Pairing of 42 active spin-½ fermions in momentum shells of a periodic square: quasi-spin bounds

Above six frozen levels, the model keeps four levels at ε = 0, 1, 4, 7 (in model units), with room for Ω = 4, 8, 8, 4 time-reversed pairs. All 42 spin-½ fermions are paired (seniority 0). With p_j pairs in level j, and S₊ = Σ S_j₊ creating a pair in any state,
H = 2 p₂ + 8 p₃ + 14 p₄ − G S₊S₋, G = 1.5.
Bound the lowest energy E in this sector.

Bounds are rounded outwards (lower ones down, upper ones up), and the terms that go into them to the safe side. Gaps come from the printed numbers, unless stated otherwise.

The levels are quasi-spins 2, 4, 4, 2, with S_j₊S_j₋ = p_j(Ω_j − p_j + 1). The Fermi sea p = (4, 8, 8, 1) gives E ≤ 94 − 1.5·(4·1 + 8·1 + 8·1 + 1·4) = 58. The total quasi-spin is ≤ 12, so its Casimir gives S₊S₋ ≤ 21·4 = 84 and E ≥ 94 − 1.5·84 = −32. The state φ that attains 84 fills each level to 7/8, and has energy (7/8)·136 − 126 ≤ −7.0.

Hole pairs as bosons. The full levels have Σ 2ε_jΩ_j = 136, and S₊S₋ = S₋S₊ + 18. Since Ω_j − p_j ≥ S_j₋S_j₊/Ω_j, Cauchy–Schwarz shows that each of the 3 missing pairs takes away at most z, for any z > 14 with G Σ Ω_j/(z − 2ε_j) ≤ 1. At z = 42.36 that sum is 1.5·(4/42.36 + 8/40.36 + 8/34.36 + 4/28.36) < 1, so E ≥ 136 − 27 − 3·42.36 ≥ −18.1.

Schur complement. The state φ draws 21 of 24 places without replacement, so its energy variance is (21·3/23)·[1328/24 − (136/24)²] ≤ 63.61. Orthogonal to φ the quasi-spin is ≤ 11, so S₊S₋ ≤ 20·3 and H ≥ 94 − 1.5·60 = 4. The lower root of (−7 − E)(4 − E) = 63.61 gives E ≥ −11.19.

Two-level pieces. Write H as a sum of three pieces, each with one step of the spectrum and a share of G, so that E is at least the sum of their minima. With q pairs above level k, a piece is tridiagonal in q, for two quasi-spins that Perron–Frobenius makes maximal.
k | piece | quasi-spins | q | lowest ≥
1 | 2 q − 0.135 S₊S₋ | 2, 10 | 17 to 20 | 23.319
2 | 6 q − 0.705 S₊S₋ | 6, 6 | 9 to 12 | 2.352
3 | 6 q − 0.66 S₊S₋ | 10, 2 | 1 to 4 | −35.501
Piece 1 has diagonal (24.28, 27.9, 32.06, 36.76) and off-diagonal −0.135·(√216, √228, √120). Shifted by −23.319, its pivots are 0.961, 0.485, 0.167, 0.35 > 0.
Piece 2 has diagonal (20.16, 23.34, 29.34, 38.16) and off-diagonal −0.705·(√360, 22, √360). Shifted by −2.352, its pivots are 17.8, 10.9, 5.00, 0.019 > 0.
Piece 3 has diagonal (−9.84, −17.04, −21.6, −23.52) and off-diagonal −0.66·(√120, √228, √216). Shifted by 35.501, its pivots are 25.7, 16.4, 7.85, 0.0011 > 0.
Summing all three, E ≥ −9.83.

Barta. No off-diagonal element of H is positive, so E is at least the least local energy Hψ/ψ of any ψ > 0. With the amplitude Π x_j^p_j on each placement of the 21 pairs, Hψ/ψ = Σ 2ε_j p_j − G[21 + (Σ p_j/x_j)(Σ (Ω_j − p_j) x_j)]. For x = 1, 0.9528, 0.8111, 0.6694, the five lowest of the 20 fillings p and the highest are
(4, 5, 8, 4): 130 − 1.5·(21 + 25.0864·2.8584) ≥ −9.061
(1, 8, 8, 4): 136 − 1.5·(21 + 25.235·3) ≥ −9.058
(4, 8, 5, 4): 112 − 1.5·(21 + 24.5363·2.4333) ≥ −9.057
(3, 6, 8, 4): 132 − 1.5·(21 + 25.1359·2.9056) ≥ −9.053
(4, 8, 8, 1): 94 − 1.5·(21 + 23.7534·2.0082) ≥ −9.053
(3, 8, 8, 2): 108 − 1.5·(21 + 24.2473·2.3388) ≥ −8.565
So E ≥ −9.061.

The projected BCS state (S₁₊ + 0.95 S₂₊ + 0.81 S₃₊ + 0.67 S₄₊)²¹|0⟩/21! has a squared norm of about 3.48, the t²¹ coefficient of (1 + t)⁴ (1 + 0.9025 t)⁸ (1 + 0.6561 t)⁸ (1 + 0.4489 t)⁴. It has ⟨p⟩ ≈ 3.63, 7.20, 6.92, 3.25 and, from unrounded values, Σ 2ε_j⟨p_j⟩ ≤ 115.2184 and ⟨S₊S₋⟩ ≥ 82.7152, so E ≤ 115.2184 − 1.5·82.7152 ≤ −8.854. Barta's least and greatest local energies Hψ/ψ for a converged ψ > 0 (20 components, 20 ms) give −8.855 ≤ E ≤ −8.854, with ⟨p⟩ ≈ 3.63, 7.20, 6.92, 3.25. That upper bound is a gain of 66.854 on the sea, which this projected state matches to these digits.

The column G = 1.5 gives the gap from each lower bound above to −8.854, as a share of that gain. The other two use their own gains, and retuned, unrounded bounds.
method | G = 0.375 | G = 1.5 | G = 6 | time
Casimir | 308% | 35% | 7.3% | <1 ms
bosons | 57% | 14% | 4.5% | 70 ms
Schur | 204% | 3.5% | 0.025% | <1 ms
two-level pieces | 39% | 1.5% | 0.072% | 30 ms
Barta | 16% | 0.31% | 0.013% | 20 ms